Two-electron density-matrix bounds for s-tetrazine (C₂H₂N₄), (14e, 12o)

The model geometry is planar D2h, with these bond lengths in Å: C1–N1, C1–N4, C2–N2, C2–N3 1.33; N1–N2, N3–N4 1.31; C1–H1, C2–H2 1.09. Angle: N2–N1–C1 117°. H is the Coulomb Hamiltonian of 14 electrons in the 12 natural orbitals of a ¹Ag CASSCF/cc-pVDZ solution, with 14 inner orbitals (5 ag, 2 b₃g, 4 b₁u, 3 b₂u) kept full. This finite model is defined by its integrals in double precision, and its lower bounds say nothing about the continuum.

Orbitals (D2h labels; main atomic weights):
1 (b₃g): nonbonding; N 2s 54%, N 2p 41%
2 (b₁u): mixed; N 2s 60%, N 2p 34%
3 (b₂u): σ(N–N); N 2p 86%, N 2s 10%
4 (ag): σ(N–N); N 2p 89%
5 (b₃u): π(C–N, N–N); N 2p 70%, C 2p 30%
6 (b₂g): π(C–N); C 2p 64%, N 2p 36%
7 (b₁g): π(N–N); N 2p 99%
8 (au): π*(N–N); N 2p 100%
9 (b₃u): π*(C–N); C 2p 69%, N 2p 30%
10 (b₂g): π*(C–N, N–N); N 2p 64%, C 2p 35%
11 (b₃g): σ*(N–N); N 2p 69%, N 2s 29%
12 (b₁u): σ*(N–N); N 2p 71%, N 2s 26%

The determinant Φ with occupations |222222200000⟩ lies at −294.6148 hartree. E is H's lowest singlet eigenvalue, in millihartree (mEh) from there, and −E will be called the correlation energy. How closely does each positivity condition bound E, and what does it forbid?

Energy bounds are rounded outwards (lower ones down, upper ones up). The gaps and percentages that follow come from the printed numbers, and are rounded down where marked ≥.

⟨H⟩ is linear in the one- and two-electron density matrices (the moments), so its minimum under conditions that every state obeys is a lower bound, here certified in interval arithmetic. The minimizing moments are called the optimum. With annihilators a, occupations n = a†a and their total N, ⟨B†B⟩ ≥ 0 for any linear combination B of monomials aa (D), a†a† (Q) or a†a (G). For aaa (T1) or a†aa (T2), the three-electron terms cancel in ⟨B†B + BB†⟩ ≥ 0. The moments are spin-invariant, and obey the sum rules ⟨X(N − 14)⟩ = ⟨XS_z⟩ = 0 for X = 1 or a†a. So the 14 electrons form 28 singlet and 63 triplet pairs, and the 10 holes 15 and 30. The 774 distinct moments fill blocks of these sizes.
operators | Ag | B₁g | B₂g | B₃g | Au | B₁u | B₂u | B₃u
D, Q, spin 0 | 16 | 9 | 9 | 8 | 9 | 9 | 9 | 9
D, Q, spin 1 | 4 | 9 | 9 | 8 | 9 | 9 | 9 | 9
G, spin 0 | 20 | 18 | 18 | 16 | 18 | 18 | 18 | 18
G, spin 1 | 20 | 18 | 18 | 16 | 18 | 18 | 18 | 18
T1, spin 1/2 | 71 | 71 | 72 | 72 | 71 | 72 | 71 | 72
T1, spin 3/2 | 30 | 30 | 25 | 25 | 30 | 25 | 30 | 25
T2, spin 1/2 | 214 | 214 | 218 | 218 | 214 | 218 | 214 | 218
T2, spin 3/2 | 101 | 101 | 97 | 97 | 101 | 97 | 101 | 97

H couples Φ by V = 121 mEh to a function with occupations |222221111000⟩ that lies Δ = 759 above it, so those two alone reach about Δ/2 − √(V² + Δ²/4) = −19. Full CI (21,548 ¹Ag functions) gives a state Ψ with the leading weights |222222200000⟩ 0.852, |222221111000⟩ 0.031, |222220202000⟩ 0.020, |222222020000⟩ 0.017, |222212110100⟩ 0.012, |222211201100⟩ 0.012 and occupations 1.995, 1.995, 1.975, 1.974, 1.953, 1.899, 1.895, 0.115, 0.099, 0.046, 0.027, 0.026. Ψ proves E ≤ −179.12 and is numerically exact, so a lower bound's gap to that is its own slack. Among cheaper upper bounds, CISD (100 functions) gives −161.3, CISDT (703 functions) gives −163.8 and CISDTQ (3,217 functions) gives −178.36.

In the ladder, Pauli caps each spin orbital at one electron. An eigenvalue is the least value of a condition's mean square over B with coefficients of norm 1, and the last column has those below −10⁻⁵ of the next two conditions, at each optimum.
conditions | E ≥ | gap | gap over −E | seconds | eigenvalues
D | −17728 | 17548.88 | 9797% | 0.2 | Q −6.0, G −42
D+Pauli | −13257 | 13077.88 | 7301% | 0.2 | Q −1.0, G −12
DQ | −3488 | 3308.88 | 1847% | 0.2 | G −4.0, T1 −0.50
DG | −234.1 | 54.98 | 31% | 0.3 | Q −0.064, T1 −0.058
DQG | −217.9 | 38.78 | 22% | 0.4 | T1 −0.018, T2 −0.028
DQG+T1 | −196.26 | 17.14 | 9.6% | 1.2 | T2 −0.0070
DQG+T2 | −181.28 | 2.16 | 1.2% | 9.5 | T1 −0.00015
DQG+T1+T2 | −181.27 | 2.15 | 1.2% | 11 | –

D alone lets orbital 3 [σ(N–N)] hold 6.96 electrons, and Pauli closes 25% of the D gap.

The D+Pauli optimum violates Q, for example on orbitals 4 [σ(N–N)] and 7 [π(N–N)]. For B = a†₄↑a†₇↑, B†B = (1−n₄↑)(1−n₇↑) = 1 − n₄↑ − n₇↑ + n₄↑n₇↑ has the mean 0.002 in Ψ, but −1.000 in that optimum. In all, Q closes 75% of the D+Pauli gap. Imposing this inequality alone gives E ≥ −13229, or 0.3% of the gain from Q. All of Q on these 2 orbitals gives E ≥ −13213, or 0.5% of that gain.

The DQ optimum violates G, for example on orbitals 8 [π*(N–N)] and 10 [π*(C–N, N–N)]. Take B₁ = a†₈↑a₁₀↓ and B₂ = a†₁₀↑a₈↓.
rounded mean of | Ψ | DQ
B₁†B₁ = (1−n₈↑)n₁₀↓ = n₁₀↓ − n₈↑n₁₀↓ | 0.015 | −0.147
B₂†B₂ = n₈↓(1−n₁₀↑) = n₈↓ − n₈↓n₁₀↑ | 0.049 | −0.201
B₁†B₂ = a†₁₀↓a₈↑a†₁₀↑a₈↓ = −a†₁₀↑a†₁₀↓a₈↓a₈↑ | −0.009 | 1.306
The last column's −0.201 for B₂ is already impossible, and the cross term makes it worse. For B = B₁ − B₂, ⟨B†B⟩ = −0.147 − 0.201 − 2×1.306 = −2.960, against 0.082 in Ψ. In all, G closes 99% of the DQ gap. Imposing this 2×2 block alone gives E ≥ −3480, or 0.2% of the gain from G. All of G on these 2 orbitals gives E ≥ −3477, or 0.3% of that gain.

The DG optimum violates Q, for example on orbitals 4 [σ(N–N)], 6 [π(C–N)] and 9 [π*(C–N)]. Take B₁ = a†₉↑a†₉↓, B₂ = a†₆↑a†₆↓ and B₃ = a†₄↑a†₄↓.
rounded mean of | Ψ | DG
B₁†B₁ = (1−n₉↑)(1−n₉↓) = 1 − n₉↑ − n₉↓ + n₉↑n₉↓ | 0.926 | 0.925
B₂†B₂ = (1−n₆↑)(1−n₆↓) = 1 − n₆↑ − n₆↓ + n₆↑n₆↓ | 0.027 | 0.030
B₃†B₃ = (1−n₄↑)(1−n₄↓) = 1 − n₄↑ − n₄↓ + n₄↑n₄↓ | 0.004 | 0.007
B₁†B₂ = a₉↓a₉↑a†₆↑a†₆↓ = a†₆↑a†₆↓a₉↓a₉↑ | −0.143 | −0.150
B₁†B₃ = a₉↓a₉↑a†₄↑a†₄↓ = a†₄↑a†₄↓a₉↓a₉↑ | −0.004 | −0.090
B₂†B₃ = a₆↓a₆↑a†₄↑a†₄↓ = a†₄↑a†₄↓a₆↓a₆↑ | 0.001 | −0.011
For B = B₁ + 3B₂ + 3B₃, the last column gives ⟨B†B⟩ = 0.925 + 9×0.030 + 9×0.007 − 6×0.150 − 6×0.090 − 18×0.011 = −0.380, against 0.341 in Ψ. In all, Q closes 29% of the DG gap. Imposing this 3×3 block alone gains next to nothing. All of Q on these 3 orbitals gains next to nothing.

The DQG optimum violates T1, for example on orbitals 5 [π(C–N, N–N)], 7 [π(N–N)], 8 [π*(N–N)], 9 [π*(C–N)] and 10 [π*(C–N, N–N)]. Take B₁ = a₁₀↓a₈↑a₇↑, B₂ = a₉↓a₉↑a₅↑ and B₃ = a₈↓a₈↑a₅↑, with {B₁†, B₂} = 0 (braces are anticommutators).
rounded mean of | Ψ | DQG
{B₁†, B₁} = n₇↑n₈↑n₁₀↓ + (1−n₇↑)(1−n₈↑)(1−n₁₀↓) = 1 − n₇↑ − n₈↑ − n₁₀↓ + n₇↑n₈↑ + n₇↑n₁₀↓ + n₈↑n₁₀↓ | 0.023 | 0.023
{B₂†, B₂} = n₅↑n₉↑n₉↓ + (1−n₅↑)(1−n₉↑)(1−n₉↓) | 0.037 | 0.019
{B₃†, B₃} = n₅↑n₈↑n₈↓ + (1−n₅↑)(1−n₈↑)(1−n₈↓) | 0.034 | 0.019
{B₁†, B₃} = [n₈↑ + (1−n₈↑)]a†₇↑a†₁₀↓a₈↓a₅↑ = a†₇↑a†₁₀↓a₈↓a₅↑ | −0.018 | −0.019
{B₂†, B₃} = [n₅↑ + (1−n₅↑)]a†₉↑a†₉↓a₈↓a₈↑ = a†₉↑a†₉↓a₈↓a₈↑ | 0.013 | 0.021
For B = B₁ − B₂ + B₃, the last column gives ⟨B†B + BB†⟩ = 0.023 + 0.019 + 0.019 − 2×0.019 − 2×0.021 = −0.019, against 0.032 in Ψ. In all, T1 closes 56% of the DQG gap. Imposing this 3×3 block alone gives E ≥ −217.7, or 0.9% of the gain from T1. All of T1 on these 5 orbitals gives E ≥ −217.3, or 2.8% of that gain.

The DQG optimum violates T2, for example on orbitals 6 [π(C–N)], 8 [π*(N–N)] and 9 [π*(C–N)]. Take B₁ = a†₉↑a₈↑a₆↑ and B₂ = a†₈↓a₉↓a₆↑.
rounded mean of | Ψ | DQG
{B₁†, B₁} = n₆↑n₈↑(1−n₉↑) + (1−n₆↑)(1−n₈↑)n₉↑ = n₉↑ + n₆↑n₈↑ − n₆↑n₉↑ − n₈↑n₉↑ | 0.061 | 0.050
{B₂†, B₂} = n₆↑(1−n₈↓)n₉↓ + (1−n₆↑)n₈↓(1−n₉↓) | 0.010 | 0.000
{B₁†, B₂} = [n₆↑ + (1−n₆↑)]a†₈↑a†₈↓a₉↓a₉↑ = a†₈↑a†₈↓a₉↓a₉↑ | 0.013 | 0.021
In the last column B₂ has a mean square of about zero, which by Cauchy–Schwarz leaves no room for such a cross term. For B = B₁ − 2B₂, ⟨B†B + BB†⟩ = 0.050 + 4×0.000 − 4×0.021 = −0.034, against 0.049 in Ψ. In all, T2 closes 94% of the DQG gap. Imposing this 2×2 block alone gives E ≥ −217.7, or 0.5% of the gain from T2. All of T2 on these 3 orbitals gives E ≥ −217.5, or 1.1% of that gain.

The DQG+T1 optimum violates T2, for example on orbitals 1 [nonbonding], 2 [mixed] and 9 [π*(C–N)]. Take B₁ = a†₂↓a₉↓a₂↑ and B₂ = a†₁↓a₉↓a₁↑.
rounded mean of | Ψ | DQG+T1
{B₁†, B₁} = n₂↑(1−n₂↓)n₉↓ + (1−n₂↑)n₂↓(1−n₉↓) = n₂↓ − n₂↑n₂↓ + n₂↑n₉↓ − n₂↓n₉↓ | 0.0013 | 0.0004
{B₂†, B₂} = n₁↑(1−n₁↓)n₉↓ + (1−n₁↑)n₁↓(1−n₉↓) | 0.0013 | 0.0003
{B₁†, B₂} = [n₉↓ + (1−n₉↓)]a†₁↓a†₂↑a₂↓a₁↑ = a†₁↓a†₂↑a₂↓a₁↑ | −0.0009 | −0.0009
In the last column the cross term's size exceeds the Cauchy–Schwarz limit √(0.0004×0.0003) = 0.0003. For B = B₁ + B₂, ⟨B†B + BB†⟩ = 0.0004 + 0.0003 − 2×0.0009 = −0.0011, against 0.0008 in Ψ. In all, T2 closes 87% of the DQG+T1 gap. Imposing this 2×2 block alone gives E ≥ −196.22, or 0.3% of the gain from T2. All of T2 on these 3 orbitals gives E ≥ −196.18, or 0.5% of that gain.

The optima's moments, here and above, are uncertified. In this selection, n with no arrow counts both spins, and S is an orbital's spin.
rounded mean of | Ψ | DQG+T1+T2 | DQG+T1 | DQG | DQ
n₁ | 1.995 | 1.995 | 1.991 | 1.988 | 1.021
n₂ | 1.995 | 1.995 | 1.990 | 1.987 | 1.019
n₃ | 1.975 | 1.974 | 1.972 | 1.969 | 1.000
n₄ | 1.974 | 1.974 | 1.970 | 1.968 | 1.000
n₅ | 1.953 | 1.952 | 1.952 | 1.943 | 1.623
n₆ | 1.899 | 1.895 | 1.888 | 1.882 | 1.870
n₇ | 1.895 | 1.892 | 1.888 | 1.885 | 1.000
n₈ | 0.115 | 0.119 | 0.130 | 0.142 | 1.000
n₉ | 0.099 | 0.103 | 0.111 | 0.115 | 1.359
n₁₀ | 0.046 | 0.047 | 0.047 | 0.058 | 1.109
n₁₁ | 0.027 | 0.028 | 0.031 | 0.032 | 1.000
n₁₂ | 0.026 | 0.027 | 0.029 | 0.031 | 1.000
a†₉↑a†₉↓a₆↓a₆↑ | −0.143 | −0.144 | −0.143 | −0.139 | −0.239
a†₈↑a†₈↓a₇↓a₇↑ | −0.131 | −0.130 | −0.129 | −0.118 | −1.441
a†₈↑a†₈↓a₆↓a₆↑ | −0.049 | −0.051 | −0.059 | −0.081 | −0.347
S₇·S₉ | −0.023 | −0.024 | −0.030 | −0.032 | 0.680
S₆·S₈ | −0.022 | −0.023 | −0.028 | −0.034 | 0.152

So −181.27 ≤ E ≤ −179.12. CISD provably holds at least 161.3/217.9 ≥ 74.0% of the correlation energy by DQG, and 161.3/181.27 ≥ 88.9% by DQG+T1+T2.